Ground state of 16 particles with the Coulomb repulsion 1/r in a 2D Mexican-hat trap

16 identical classical particles move in 2 dimensions, each with the energy U = ρ⁴/4 − ρ²/2 at distance ρ from the centre. Each of the 120 pairs adds v = 1/r, with r the straight-line distance. Enclose the lowest energy E₀ over all configurations.

Bounds, including the cost of any other n, are rounded outwards (lower ones down, upper ones up). Gaps come from the printed bounds.

The tangent in r² at r = 2.26 gives v ≥ 0.66371 − 0.043316r² (rounded outwards). As Σ_pairs r² ≤ 16 Σρ², each particle is left with U − 0.693056ρ² ≥ −1.4234, and E₀ ≥ 56.8. A regular 16-gon at ρ = 1.64 has the distances 0.64, 1.255, 1.822, 2.319, 2.727, 3.03, 3.217, 3.28. Unrounded, they give v = 1.5628, 0.79668, 0.54877, 0.43116, 0.36667, 0.33000, 0.31085, 0.30488, with U = 0.463687, so E₀ ≤ 79.41.

The best of 600 numerical descents (4 mirror lines), with its particles grouped by ρ, and with distances and energies from the unrounded positions:
particles | ρ | azimuths φ (°) | nearest r | ΣU | Σv within
4 | 0.902 | 45 135 225 315 | 0.911 | −0.965171 | 4.244973
12 | 1.67 to 1.74 | 0 29 61 90 119 151 180 209 241 270 299 331 | 0.863 | 8.549972 | 34.774902
Pairs between rows add 30.073034. The total, verified and rounded up, gives E₀ ≤ 76.6778.

Let K(x, x′) = Σ_m K_m(ρ, ρ′) cos m(φ − φ′). If each K_m is a positive semidefinite form in a few functions of ρ, then Σ_ij K, with i = j included, is a sum of squares. Subtracting it and sharing the one-body terms among the pairs gives E₀ ≥ 120 min [v − 2K(x, x′) + W(x) + W(x′)] with W = [U − K(x, x)]/15. With functions adapted to the trial configuration above, a semidefinite program picks K at sampled positions, and the minimum is then bounded rigorously on small cells, and far out by the growth of U. Its dual, the relaxed optimum, is a pair distribution that no configuration need have. The table gives its (uncertified) particle count and mean ρ in zones cut midway between the rows above. Gaps are relative to 16a|v′(a)| = 18.5, with a = 0.863 the median nearest distance.
functions for m = 0, 1, … | relaxed optimum | lower bound | gap | seconds
3 2 1 1 | 0.01 at 0.75, 15.99 at 1.6 | 69.26 | 40% | 7.1
4 2 2 2 1 1 | 1.22 at 0.68, 14.78 at 1.62 | 73.46 | 17% | 8.1
5 4 3 3 2 2 1 1 1 | 2.61 at 0.79, 13.39 at 1.67 | 76.214 | 2.5% | 7.7
7 5 5 4 4 3 3 3 2 2 1 1 1 1 | 3.8 at 0.89, 12.2 at 1.71 | 76.6425 | 0.19% | 16
9 7 7 6 6 5 5 5 4 4 3 3 3 2 2 2 1 1 1 | 3.97 at 0.9, 12.03 at 1.72 | 76.6670 | 0.058% | 17

A harmonic costs nothing on a thin ring where its own sum vanishes. On the trial's largest row, the unrounded angles give Σ_ij cos m(φ − φ′) = 0, 0, 0, 0.16, 0, 0, 0, 0.59, 0, 0, 0, 141.17, 0, 0 for m = 1 to 14. Most of the best kernel's gap of 0.0108 is lost in passing from sampled positions to whole cells.

The number n of particles with ρ < 1.3125 is 4 in the trial and 3.97 in the best kernel's relaxed optimum. Once n is fixed, pairs with two, one or no particles there can have separate minima. For n = 4 a new kernel gives 6 × 0.6471727 + 48 × 0.6400853 + 66 × 0.637286 ≥ 76.6680. One more kernel is made for n = 0 to 3 together and one for n = 5 to 16 together (80 s in all), and each n takes the best bound from any kernel, the earlier ones included:
n | E, at least
0 to 1 | 77.0503
2 | 76.9133
3 | 76.7460
4 | 76.6680
5 | 76.7959
6 | 76.9535
7 to 16 | 77.1104
Every ground state thus has n = 4, and any other n costs at least 0.068 more. In all, 76.6680 ≤ E₀ ≤ 76.6778, a gap of 0.053% against the tangent's 107%.